Periodic minorants for the fluxonium potential 0.125φ² + 10 cos φ + cos 2φ

A Josephson junction shunted by an inductor, at half a flux quantum, has H = 4n² + V in units of its charging energy, with V = 0.125φ² + 10 cos φ + cos 2φ. Here n = −i d/dφ, and φ runs over the whole line. Bound the two lowest levels, E₀ and E₁.

Bounds, including those on π² and E₁ − E₀, are rounded outwards (lower ones down, upper ones up). Gaps come from the printed numbers.

Replacing the cosines by −11 leaves an oscillator of frequency √2, so E₀ ≥ −10.30 and E₁ ≥ −8.88. To do better, take a whole number M, put z = cos(φ/M), and keep the first J of the positive terms in φ² = M²[2(1 − z) + (1/3)(1 − z)² + (4/45)(1 − z)³ + …], for |φ| ≤ πM. Neumann cuts at ±πM only lower the levels, so in each parity the lesser of the inner level and the least V outside is a lower bound. With M = 4, V > 8.6 outside, as π² > 9.8, and J = 1 gives V ≥ 128z⁸ − 256z⁶ + 240z⁴ − 112z² − 4z + 15 inside. The inner problem's lowest even and odd states ψ have the sign of a factor G, so μₜ = ∫zᵗGψ dφ are moments of a positive measure (Handy and Bessis). Write (H − E)Gh(z) = GR, with primes for d/dz. Then ∫GRψ dφ = 0 is their recursion.
For E₀, with G = 1 and μ₀ = 1:
  R = (0.25z² − 0.25)h″ + 0.25zh′ + (128z⁸ − 256z⁶ + 240z⁴ − 112z² − 4z + 15 − E)h
  128μₜ₊₈ − 256μₜ₊₆ + 240μₜ₊₄ − 112μₜ₊₂ − 4μₜ₊₁ + [0.25(t² + 60) − E]μₜ − 0.25t(t − 1)μₜ₋₂ = 0
  μ₈ = (−15 + E + 4μ₁ + 112μ₂ − 240μ₄ + 256μ₆)/128
  μ₉ = (−61μ₁ + 4Eμ₁ + 16μ₂ + 448μ₃ − 960μ₅ + 1024μ₇)/512
  μ₁₀ = (−59 + 4E + 16μ₁ + 416μ₂ + 2Eμ₂ + 8μ₃ − 736μ₄ + 544μ₆)/256
At E = −4.4,
  h = z⁸ − 2.6z⁶ + 0.6z⁵ + 1.9z⁴ − 1.36z³ + 0.56z² − 0.108z + 0.015
  h′ = 8z⁷ − 15.6z⁵ + 3z⁴ + 7.6z³ − 4.08z² + 1.12z − 0.108
  h″ = 56z⁶ − 78z⁴ + 12z³ + 22.8z² − 8.16z + 1.12
  R = 128z¹⁶ − 588.8z¹⁴ + 76.8z¹³ + 1148.8z¹² − 327.68z¹¹ − 1150.72z¹⁰ + 474.336z⁹ + 641.16z⁸ − 355.552z⁷ − 172.48z⁶ + 134.19z⁵ + 10.28z⁴ − 22.588z³ + 4.476z² − 0.1422z + 0.011
R is positive for −1 < z < 1, with minimum 1.8×10⁻⁴ at z ≈ 0.939. As h > 0 too, the local energy E + R/h exceeds E, and E₀ > −4.4 (Barta).
For E₁, with G = sin(φ/8) and μ₀ = 1:
  R = (0.25z² − 0.25)h″ + (0.5z + 0.25)h′ + (128z⁸ − 256z⁶ + 240z⁴ − 112z² − 4z + 15.0625 − E)h
  128μₜ₊₈ − 256μₜ₊₆ + 240μₜ₊₄ − 112μₜ₊₂ − 4μₜ₊₁ + [0.0625(4t² + 4t + 241) − E]μₜ + 0.25tμₜ₋₁ − 0.25t(t − 1)μₜ₋₂ = 0
  μ₈ = (−241 + 16E + 64μ₁ + 1792μ₂ − 3840μ₄ + 4096μ₆)/2048
  μ₉ = (−4 − 249μ₁ + 16Eμ₁ + 64μ₂ + 1792μ₃ − 3840μ₅ + 4096μ₇)/2048
  μ₁₀ = (−474 + 32E + 120μ₁ + 3319μ₂ + 16Eμ₂ + 64μ₃ − 5888μ₄ + 4352μ₆)/2048
At E = −5.3,
  h = −z⁶ − 30z⁵ + 30z³ + 14z² − 14z + 3.7
  h′ = −6z⁵ − 150z⁴ + 90z² + 28z − 14
  h″ = −30z⁴ − 600z³ + 180z + 28
  R = −128z¹⁴ − 3840z¹³ + 256z¹² + 11520z¹¹ + 1552z¹⁰ − 16672z⁹ − 2998.4z⁸ + 14148z⁷ + 2501.9375z⁶ − 7557.375z⁵ − 830z⁴ + 2362.875z³ − 29.825z² − 344.875z + 64.84125
R is positive for −1 < z < 1, with minimum 0.49 at z ≈ 0.732. Also h > 0, so E₁ > −5.3.

The table has the best bounds found for other M and J too, each with an exactly checked h. Diagonalization guides the choice of M, E and the highest moment, and the times leave out the lower orders run first. The gap is from E₀'s lower bound to its best upper bound, which is given below, relative to E₁ − E₀ ≈ 0.0104.

M | J | highest moment in either parity | E₀ ≥ | E₁ ≥ | gap | seconds
4 | 1 | 32 | −4.270 | −4.260 | 7.1 | 1
4 | 2 | 32 | −4.2044 | −4.1940 | 0.76 | 1
5 | 1 | 40 | −4.244 | −4.234 | 4.6 | 2
5 | 3 | 48 | −4.19678 | −4.18641 | 0.031 | 3
6 | 4 | 56 | −4.1964654 | −4.1860903 | 8.9×10⁻⁴ | 9
7 | 8 | 64 | −4.1964576 | −4.186081062 | 1.4×10⁻⁴ | 14

For M = 5 and J = 3 the potential is (36864z¹⁰ − 92160z⁸ + 80640z⁶ + 11520z⁵ − 28800z⁴ − 14420z³ + 3735z² + 2940z + 473)/72. Moments up to z¹², z¹⁶, z²⁰, z²⁴, z³², z⁴⁰ and z⁴⁸ give E₀ ≥ −7.7, −4.84, −4.31, −4.223, −4.19733, −4.19679 and −4.19678.

From above, a Gaussian of variance v, and φ times it, have the energies
  1/v + 0.125v + 10 exp(−0.5v) + exp(−2v)
  3/v + 0.375v + 10(1 − v) exp(−0.5v) + (1 − 4v) exp(−2v)

oscillator states of each parity | v | E₀ ≤ | E₁ ≤
1 | 6 | 1.42 | 0.27
4 | 1.4 | −4.182 | −4.152
12 | 0.8 | −4.1964560 | −4.18608095
45 | 1 | −4.1964561 | −4.186081047

So the best bounds put the transition energy E₁ − E₀ in [0.01037503, 0.01037656].